Using the spin of an open shell in a 2-RDM bound: 6 electrons in 6 orbitals of the triplet C=C[C]O with its C3–O bond stretched to 2.75 Å

The triplet C₃H₄O (SMILES C=C[C]O, with its heavy atoms numbered from the left), with its C3–O bond stretched from 1.34 to 2.75 Å. It lies in the xy plane. Bond lengths in Å: C1–C2 1.37; C2–C3 1.35. We keep 6 electrons in 6 localized ROHF/6-31G orbitals of the triplet, and freeze the other 24. Filled in the mean field: 1 = sp(C3), 2 = πz(C1–C2–C3). Half filled: 3 = p(O), 4 = pz(C1) − pz(C3). Empty: 5 = p(C3), 6 = πz*(C1–C2–C3).

H = Σ h_pq E_pq + ½ Σ (pq|rs)(E_pq E_rs − δ_qr E_ps), where E_pq = a_p†a_q + b_p†b_q, and a and b annihilate up and down electrons. Our bounds are for this finite model, defined by these rounded integrals, with h_pq = h_qp, (pq|rs) = (qp|rs) = (rs|pq) and all others zero. Repulsion integrals under 3 were replaced by their mean field. All energies are in millihartree.
h11 = −2294, h22 = −1955, h33 = −1493, h44 = −1553, h55 = −2087, h66 = −1653, h13 = −43, h15 = −19, h24 = 189, h26 = −96, h35 = 38, h46 = 259
(11|11) = 644, (11|22) = 342, (11|33) = 224, (11|44) = 273, (11|55) = 556, (11|66) = 390, (22|22) = 419, (22|33) = 152, (22|44) = 331, (22|55) = 377, (22|66) = 430, (33|33) = 802, (33|44) = 128, (33|55) = 206, (33|66) = 160, (44|44) = 422, (44|55) = 292, (44|66) = 341, (55|55) = 614, (55|66) = 414, (66|66) = 465
(12|12) = 24, (13|13) = 7, (14|14) = 22, (15|15) = 90, (16|16) = 44, (24|24) = 76, (25|25) = 11, (26|26) = 108, (35|35) = 3, (45|45) = 8, (46|46) = 80, (56|56) = 14
(11|13) = 36, (11|24) = −107, (11|26) = 90, (11|35) = −12, (11|46) = −120, (22|13) = 17, (22|24) = −26, (22|26) = −48, (22|35) = −7, (22|46) = −23, (33|13) = −40, (33|15) = 23, (33|24) = −28, (33|26) = 15, (33|35) = 31, (33|46) = −29, (44|13) = 13, (44|15) = −6, (44|24) = 56, (44|26) = 17, (44|35) = −6, (44|46) = 55, (55|13) = 30, (55|15) = 6, (55|24) = −100, (55|26) = 65, (55|35) = −12, (55|46) = −106, (66|13) = 20, (66|24) = −36, (66|26) = −41, (66|35) = −8, (66|46) = −34
(12|14) = −23, (12|16) = 31, (12|36) = 3, (13|15) = −6, (13|24) = −7, (13|26) = 6, (13|35) = −3, (13|46) = −8, (14|16) = −31, (14|36) = −3, (15|24) = −5, (15|35) = 7, (15|46) = −4, (16|23) = 3, (16|34) = −3, (16|36) = 4, (24|26) = −24, (24|46) = 74, (25|45) = −9, (25|56) = 11, (26|46) = −31, (45|56) = −10

How cheaply can we narrow the window on the energy E of the lowest triplet, and how much comes from its spin alone? The variational 2-RDM (two-electron reduced density matrix) lower bound, or bootstrap, is a semidefinite program. Its unknowns are the one- and two-body moments (expectation values), and it minimizes ⟨H⟩ under conditions that the true state meets. The moments that it finds, the minimizer, need not be those of any state. They can be taken real, and averaged over spin rotations and the changes of orbitals' signs that leave H unchanged. For an open shell, averaging over rotations makes the program smaller but the bound weaker. We start with the sum rules ⟨N⟩ = 6, ⟨E_pq N⟩ = 6⟨E_pq⟩ and ⟨S²⟩ = 2, and with ⟨O†O⟩ ≥ 0 for every O that removes two electrons (the P condition), adds two (Q) or moves one (G). Our plan from the start is to take the state with Sz = S in place of the average over rotations. In the first step we compare that with some cheap conditions, and then we set a target for the gap. At each later step we try further conditions, going on to larger ones, up to a limit, if none gains much. We shortlist them by their results, and from that list keep the cheapest that meets the target, or else the cheapest that gains at least nine tenths as much as the best.

For orbital 1, say, α1 = a1†a1, β1 = b1†b1, α1′ = 1 − α1, n1 = E11, m1 = 2 − n1, q1 = n1 − 1, S1 is its spin, and z1, s1 and d1 project on zero, single and double occupation. A configuration lists the number of electrons in each orbital. The upper bound comes from a trial state, here the lowest triplet eigenvector, at −7233.48. Its main configurations, with their weights rounded down, are 221100 89.5%, 211101 4.8%, 021120 2.1%, 201102 1.9%, 211200 0.41%, 221001 0.37%. Numbers are computed in floating point unless they are called proved. Proved bounds are rounded outwards. Unproved energies and gains can be off by 1 in their last digit, as we round them so that they add up. Working uses the printed numbers, an expectation value given without working uses the unrounded moments, and a 0 may be a small number rounded.

Step 1. P, Q and G give −7245.71, which leaves a gap of 12.23. We show a few of the moments, rounded, in units of 10⁻³. We mostly pick ones that differ a lot from the trial state's, or that a test below depends on.
moment | meaning | trial state | minimizer
m1 | holes in sp(C3) | 53 | 98
n5 | electrons in p(C3) | 50 | 109
m2n6 | holes in πz(C1–C2–C3) times electrons in πz*(C1–C2–C3) | 132 | 165
S2·S4 | spin correlation of πz(C1–C2–C3) and orbital 4 | −25 | −45
S2·S5 | spin correlation of πz(C1–C2–C3) and p(C3) | 0 | 7
S4·S5 | spin correlation of orbital 4 and p(C3) | 0 | 19
E64 | an electron from orbital 4 to πz*(C1–C2–C3) | −90 | −95
Against the trial state, the minimizer changes the terms of H that move no electrons by +24.0. Among the others, it saves most on moving an electron from orbital 4 to πz*(C1–C2–C3) (−6.2), then a pair from sp(C3) to p(C3) (−5.5), then an electron from πz(C1–C2–C3) to orbital 4 (−5.3).

In this step we search separately for inequalities that involve the total spin, and reserve up to two numbered tests for them, even if other kinds of test promise more. To find the other numbered tests, we scan thousands of simple inequalities at the minimizer, and pick a few that it breaks, favouring short ones with a large estimated gain.

(1) While p(C3) holds one electron, the other orbitals have spin ½ or 3/2, to make 1 in all. Then S5·S = ½(S² + S5² − (S − S5)²) is 1 or −½. So S5·S ≤ s5.
⟨S5·S⟩ = ⟨¾ s5 + S1·S5 + S2·S5 + S3·S5 + S4·S5 + S5·S6⟩ = ¾(38) + 5 + 7 + (−2) + 19 + 5 = 62.5
⟨s5 − S5·S⟩ = 38 − 62.5 = −24.5, which is impossible. The trial state gives 1.

(2) Let T = S2 + S4 + S6, the spin of πz(C1–C2–C3), orbital 4 and πz*(C1–C2–C3), and R = S − T. They must couple to spin 1, so T·S = ½(S² + T² − R²) is 0 if T² = 0, and otherwise has these ranges: T² = ¾, −½ to 1; T² = 2, −1 to 2; T² = 15/4, −3/2 to 5/2. So 4 T² − 3 T·S ≥ 0.
⟨T²⟩ = ⟨¾ s2 + ¾ s4 + ¾ s6 + 2 S2·S4 + 2 S2·S6 + 2 S4·S6⟩ = ¾(29) + ¾(957) + ¾(15) + 2(−45) + 2(4) + 2(−34) ≈ 601
⟨T·R⟩ = ⟨S1·S2 + S2·S3 + S2·S5 + S1·S4 + S3·S4 + S4·S5 + S1·S6 + S3·S6 + S5·S6⟩ = 3 + 18 + 7 + 11 + 236 + 19 + 1 + 10 + 5 = 310
With T·S = T² + T·R, ⟨4 T² − 3 T·S⟩ = ⟨T² − 3 T·R⟩ = 601 − 3(310) = −329, which is impossible. The trial state gives 0.4.

(3) An odd number of electrons in πz(C1–C2–C3), orbital 4 and πz*(C1–C2–C3) leaves a net spin. With Y = m2 − q4 − n6 and T = S2 + S4 + S6, Y + 2Tz is odd, so its square is at least 1, and averaging over rotations gives 3Y² + 4T² ≥ 3.
⟨Y²⟩ = ⟨1 + m2 + n6 + 2 z2 − s4 + 2 d6 − 2 m2q4 − 2 m2n6 + 2 q4n6⟩ = 1000 + 105 + 100 + 2(38) − 957 + 2(42) − 2(14) − 2(165) + 2(−16) = 18
⟨T²⟩ = ⟨¾ s2 + ¾ s4 + ¾ s6 + 2 S2·S4 + 2 S2·S6 + 2 S4·S6⟩ = ¾(29) + ¾(957) + ¾(15) + 2(−45) + 2(4) + 2(−34) ≈ 601
⟨3Y² + 4T² − 3⟩ = 3(18) + 4(601) − 3000 = −542, which is impossible. The trial state gives 21.4.

Erdahl's T1 condition is ⟨O†O + OO†⟩ ≥ 0 for any sum O of products of three annihilators. The three-body terms cancel. T2 is like T1, but for products of a creator followed by two annihilators. Braces limit O to some orbitals. Doublet or quartet limits O to that spin. We can ask that a few orbitals have a positive reduced density matrix, with only the electron numbers and spins that the other orbitals can complete. Its higher moments are new unknowns, shared with any other condition on those orbitals.
A condition's cost is its number of Lagrange multipliers: one for an equation or inequality, and r(r + 1)/2 for each spin block with r rows, which makes 2034 for P, Q and G. Its least eigenvalue is that of its matrix at the current minimizer, in the moments' units, with a row for each distinct product of operators. Its gain is the rise in the bound when we add it and solve again. A density matrix has a row for each allowed state. Higher moments are chosen to make the least eigenvalue as large as possible, even where kept conditions share them.
Instead of averaging over rotations, we can take the member |ψ⟩ of the multiplet with Sz = S. Its up and down moments are then separate unknowns, the sum rules say that N↑ − 4, N↓ − 2 and S₊ = Σ a_p†b_p annihilate it, and each block has one change in Sz instead of one spin.
To search for good orbitals for a type of condition, we estimate the gains of many choices, solve with up to three of the most promising, and list the best. Other candidates may just take the orbitals of a numbered test. In all we solve with 13 conditions, and list 9.
condition | cost | least eigenvalue | gain
(1) alone | 1 | – | 0.26
(1) for every choice of orbitals | 6 | – | 0.53
(2) for every choice of orbitals | 20 | – | 2.01
(3) for every choice of orbitals | 20 | – | 2.65
density matrix of {2,4,6} | 103 | −1.8 | 4.25
quartet T1 | 210 | −23 | 2.67
T1 on {1,2,4,6} | 220 | −23 | 3.91
quartet T2 on {1,2,4,6} | 300 | −30 | 4.05
P, Q and G for Sz = S | 5772 | – | 9.13
Taking Sz = S gains most in this table, but we put a low cap on the others' cost. Adding all of T1 instead would gain 10.00 at a cost of 2695. As planned, we take Sz = S from now on, and the gap falls to 3.10. We set a target of 0.5.

Step 2. The unit is now 10⁻⁴.
moment | meaning | trial state | minimizer
m1m2 | holes in sp(C3) times holes in πz(C1–C2–C3) | 55 | 484
m1n5 | holes in sp(C3) times electrons in p(C3) | 974 | 1251
q3n6 | excess electrons in p(O) times electrons in πz*(C1–C2–C3) | 1 | 47
α3 − β3 | spin density of p(O) | 9968 | 9770
α5 − β5 | spin density of p(C3) | 11 | 198

(4) This tests the amplitude for moving two electrons from orbital 4 and πz*(C1–C2–C3) to p(C3) with the T1 operators u = a1a5b5, v = a1b4a6 and w = a1a6b6, writing (u,v) for ⟨u†v + vu†⟩.
(u,u) = ⟨α1α5β5 + α1′α5′β5′⟩ = ⟨α1′ − α1′α5 − α1′β5 + α5β5⟩ = 310 − 310 − 258 + 251 = −7, which is already impossible
(v,v) = ⟨α1β4α6 + α1′β4′α6′⟩ = ⟨α1′ − α1′β4 − α1′α6 + β4α6⟩ = 310 − 107 − 141 + 353 = 415
(w,w) = ⟨α1α6β6 + α1′α6′β6′⟩ = ⟨α1′ − α1′α6 − α1′β6 + α6β6⟩ = 310 − 141 − 56 + 246 = 359
(u,v) = ⟨−a5†b5†b4a6⟩ = 121
(u,w) = ⟨a6†b6†b5a5⟩ = 118
(v,w) = ⟨b6†b4α1′ − b6†b4α6⟩ = −54 − (−114) = 60
For O = 5u − v − w, (O,O) = 25(−7) + 415 + 359 − 10(121) − 10(118) + 2(60) = −1671, which is impossible. The trial state gives 528.

(5) X = α3 + β3 − α6 takes integer values, so X(X − 1) ≥ 0.
⟨½X(X − 1)⟩ = ⟨α6 + α3β3 − α3α6 − β3α6⟩ = 669 + 11 − 618 − 84 = −22, which is impossible. The trial state gives 3.5.

T2′ extends T2 by letting each of its two squares add its own single annihilators, on any of the same orbitals, to O. Three sets in braces give the orbitals for each of O's three factors. Spin-resolved P, Q and G count only the part of O|ψ⟩ whose spin equals its Sz = M ≥ 0. With O′ = [S₊, O] and O″ = [S₊, O′], its squared norm is ⟨O†O⟩ − ⟨O′†O′⟩/(2M + 2) + ⟨O″†O″⟩/(2(2M + 2)(2M + 3)).
We solve with 13 conditions, and list 10.
condition | cost | least eigenvalue | gain
(5) alone | 1 | – | 0.04
(4) with any coefficients | 6 | −63 | 0.51
(5) for every choice of orbitals | 30 | – | 0.04
T1 on {1,5,6} | 92 | −49 | 0.50
T2 on {1}†{1}{2,4,6} | 102 | −54 | 0.22
T2′ on {2}†{1,5}{1,5} | 134 | −35 | 0.02
T1 on {1}{5,6}{4,5,6} | 144 | −65 | 0.75
spin-resolved P | 906 | −74 | 0.12
spin-resolved Q | 906 | −55 | 0.06
spin-resolved G | 3960 | −117 | 0.53
We keep T1 on {1}{5,6}{4,5,6}, and the gap falls to 2.35.

Step 3. The unit is now 10⁻⁵.
moment | meaning | trial state | minimizer
m1m2 | holes in sp(C3) times holes in πz(C1–C2–C3) | 545 | 4062
m1n5 | holes in sp(C3) times electrons in p(C3) | 9744 | 11613
α3 − β3 | spin density of p(O) | 99678 | 97750
α5 − β5 | spin density of p(C3) | 113 | 1668
E61² | a pair from sp(C3) to πz*(C1–C2–C3) | −5879 | −9219

(6) O = 7 b3†a6 − 2 b3†a2 leads to M = 0, and has O′ = −2 a3†a2 + 7 a3†a6 + 2 b3†b2 − 7 b3†b6 and O″ = 4 a3†b2 − 14 a3†b6.
⟨O†O⟩ = ⟨4 − 4 α2′ − 4 β3 + 49 α6 + 4 α2′β3 − 49 β3α6 − 28 a6†a2 + 28 a6†a2β3⟩ = 398791
⟨O′†O′⟩ = ⟨8 − 4 α2′ − 4 β2′ − 4 α3 − 4 β3 + 49 α6 + 49 β6 + 4 α2′α3 − 8 a2†b3†b2a3 + 4 β2′β3 − 49 α3α6 − 98 a3†b6†b3a6 − 49 β3β6 − 28 a6†a2 − 28 b6†b2 + 28 a6†a2α3 + 28 a6†b3†b2a3 + 28 a3†b6†b3a2 + 28 b6†b2β3⟩ = 857943
⟨O″†O″⟩ = ⟨16 − 16 β2′ − 16 α3 + 196 β6 + 16 β2′α3 − 196 α3β6 − 112 b6†b2 + 112 b6†b2α3⟩ = 50498
So the part with that spin has a squared norm proportional to 12⟨O†O⟩ − 6⟨O′†O′⟩ + ⟨O″†O″⟩ = 12(398791) − 6(857943) + 50498 = −311668, which is impossible. The trial state gives 427933. Mixing in 311668/739601 ≈ 42% of the trial state would repair it, so alone it can close at most that much of the gap.

(7) X = α3 + β3 + β5 − β1′ takes integer values, so X(X − 1) ≥ 0.
⟨½X(X − 1)⟩ = ⟨β1′ − β1′α3 − β1′β3 − β1′β5 + α3β3 + α3β5 + β3β5⟩ = 4147 − 3191 − 1176 − 2639 + 173 + 2591 + 24 = −71, which is impossible. The trial state gives 18.1.

We solve with 20 conditions, and list 12. From a long list like this one we also drop some at random, but never the best of all.
condition | cost | least eigenvalue | gain
(6) alone | 1 | – | 0.03
T1 on {2,4,6} | 92 | −231 | 0.15
T1 on {1}{5}{2,4,6} | 102 | −583 | 0.40
density matrix of {1,3,5} | 205 | – | 0.17
T2 on {1,3}†{1}{2,4,6} | 384 | −619 | 0.23
T1 on {1,2,4,6} | 620 | −502 | 0.65
T1 on {1,6}{5,6}{2,4,5,6} | 812 | −631 | 0.71
density matrices of {1,2,6}, {1,4,6}, {2,4,6} and {2,5,6} | 820 | – | 1.22
spin-resolved P | 906 | −774 | 0.12
spin-resolved Q | 906 | −602 | 0.06
T2 on {1,4,6}†{1,6}{1,2,6} | 1212 | −538 | 0.28
spin-resolved G | 3960 | −1528 | 0.45
We keep the density matrices of {1,2,6}, {1,4,6}, {2,4,6} and {2,5,6}, and the gap falls to 1.13.

Step 4. The unit is now 10⁻⁴.
moment | meaning | trial state | minimizer
m1q3 | holes in sp(C3) times excess electrons in p(O) | 3 | 24
α3 − β3 | spin density of p(O) | 9968 | 9862
α5 − β5 | spin density of p(C3) | 11 | 73
S3·S5 | spin correlation of p(O) and p(C3) | −11 | −38
E41E61 | electrons from sp(C3) to orbital 4 and from sp(C3) to πz*(C1–C2–C3) | 225 | 317
Against the trial state, the minimizer changes the terms of H that move no electrons by +2.04. Among the others, it saves most on moving two electrons from sp(C3) to orbital 4 and πz*(C1–C2–C3) (−0.57), then two electrons from sp(C3) and orbital 4 to p(O) and πz*(C1–C2–C3) (−0.41), then an electron from πz(C1–C2–C3) to πz*(C1–C2–C3) (−0.36).

(8) This tests the amplitude for moving an electron from sp(C3) to p(O) with the T1 operators u = b1a3b3 and v = a1b1b3.
(u,u) = ⟨β1α3β3 + β1′α3′β3′⟩ = ⟨β1′ − β1′α3 − β1′β3 + α3β3⟩ = 337 − 278 − 70 + 8 = −3, which is already impossible
(v,v) = ⟨α1β1β3 + α1′β1′β3′⟩ = ⟨β3 + α1′β1′ − α1′β3 − β1′β3⟩ = 70 + 262 − 13 − 70 = 249
(u,v) = ⟨a3†a1β1′ − a3†a1β3⟩ = −46 − (−11) = −35
For O = 7u + v, (O,O) = 49(−3) + 249 + 14(−35) = −388, which is impossible. The trial state gives 17.7.

A triangle inequality says that the probabilities of an occupation pattern on three spin orbitals and of its opposite have a nonnegative sum.
We solve with 15 conditions, and list 11.
condition | cost | least eigenvalue | gain
(8) alone | 1 | – | 0.04
(8) with any coefficients | 3 | −8.6 | 0.04
T2 on {2,4,6}†{3}{1,3} | 168 | −24 | 0.14
T1 on {1,2,3,4} | 620 | −18 | 0.17
T1 on {1,6}{5,6}{2,4,5,6} | 812 | −15 | 0.18
all triangle inequalities | 880 | −5.0 | 0.01
spin-resolved Q | 906 | −50 | 0.03
spin-resolved P | 906 | −30 | 0.03
T1 on {1,3}{3,5}{2,4,6} | 1020 | −39 | 0.38
T2′ on {2,4,6}†{3}{1,3,5} | 1164 | −28 | 0.21
spin-resolved G | 3960 | −79 | 0.11
We keep T1 on {1,3}{3,5}{2,4,6}, and the gap falls to 0.75.

Step 5.
moment | meaning | trial state | minimizer
m1m2 | holes in sp(C3) times holes in πz(C1–C2–C3) | 55 | 121
m2q4 | holes in πz(C1–C2–C3) times excess electrons in orbital 4 | 48 | 60
α3 − β3 | spin density of p(O) | 9968 | 9917
α5 − β5 | spin density of p(C3) | 11 | 42
E41E61 | electrons from sp(C3) to orbital 4 and from sp(C3) to πz*(C1–C2–C3) | 225 | 306

(9) This tests the amplitude for moving two electrons from sp(C3) to πz(C1–C2–C3) and orbital 4 with the T1 operators u = b2a4b4, v = b2a4b6, w = b2b4a6 and x = a1b1b4.
(u,u) = ⟨β2α4β4 + β2′α4′β4′⟩ = ⟨β2′ − β2′α4 − β2′β4 + α4β4⟩ = 13
(v,v) = ⟨β2α4β6 + β2′α4′β6′⟩ = ⟨β2′ − β2′α4 − β2′β6 + α4β6⟩ = 341
(w,w) = ⟨β2β4α6 + β2′β4′α6′⟩ = ⟨β2′ − β2′β4 − β2′α6 + β4α6⟩ = 82
(x,x) = ⟨α1β1β4 + α1′β1′β4′⟩ = ⟨β4 + α1′β1′ − α1′β4 − β1′β4⟩ = 582
(u,v) = ⟨−b6†b4β2′ + b6†b4α4⟩ = 54
(u,w) = ⟨a6†a4β2′ − a6†a4β4⟩ = −26
(u,x) = ⟨−a4†b2†b1a1⟩ = 85
(v,w) = ⟨−a4†b6†b4a6⟩ = −159
(v,x) = 0
(w,x) = ⟨a6†b2†b1a1⟩ = −48
For O = 6u − 2v − 2w − x, (O,O) = 36(13) + 4(341) + 4(82) + 582 − 24(54) − 24(−26) − 12(85) + 8(−159) + 4(0) + 4(−48) = −414, which is impossible. The trial state gives 174. So alone it can close at most 414/588 ≈ 70% of the gap.

We solve with 17 conditions, and list 11.
condition | cost | least eigenvalue | gain
(9) alone | 1 | – | 0.08
T1 on {1,2,4} | 92 | −6.4 | 0.04
T2 on {3}†{2,4,6}{2,4,6} | 168 | −4.5 | 0.00
T1 on {1,2,4,6} | 620 | −13 | 0.15
all triangle inequalities | 880 | −1.3 | 0.00
spin-resolved P | 906 | −0.56 | 0.00
spin-resolved Q | 906 | −6.1 | 0.00
T2′ on {2,5,6}†{4}{2,4,5} | 912 | −7.7 | 0.00
T1 on {1,2,4,5,6} | 2660 | −19 | 0.30
T2′ on {1,3,4,5}†{1}{1,3,5,6} | 2706 | −2.4 | 0.01
spin-resolved G | 3960 | −32 | 0.02
The last addition has cut the gain of spin-resolved Q from 0.03 to 0.00. We keep T1 on {1,2,4,5,6}, and the gap falls to 0.45.

That meets the target. All three spin-resolved conditions, in place of our additions, would leave 2.54. Leaving out each addition in turn would lose 0.00, 0.18, 0.23 and 0.30. So T1 on {1}{5,6}{4,5,6}, the costliest that the target can spare, could now be dropped, which would save 144 and leave a gap of 0.45. For comparison, P, Q and G for Sz = S would leave 0.31 with all of T1 at a cost of 8610, or 0.02 with all of T2′ at a cost of 109632.

For the conditions that we kept, the Lagrange multipliers write H as a constant plus terms with nonnegative expectation values (a sum-of-squares certificate, too long to print). Rounding them and the trial state, checking in exact arithmetic and rounding the result outwards proves −7233.93 ≤ E ≤ −7233.47.
Evaluating the certificate in the trial state shows where the remaining gap is, rounded so as to add up: 0.05 in P, 0.07 in Q, 0.11 in G, 0.05 in the density matrices of {1,2,6}, {1,4,6}, {2,4,6} and {2,5,6}, 0.08 in T1 on {1,3}{3,5}{2,4,6} and 0.09 in T1 on {1,2,4,5,6}. The other condition has under 0.01.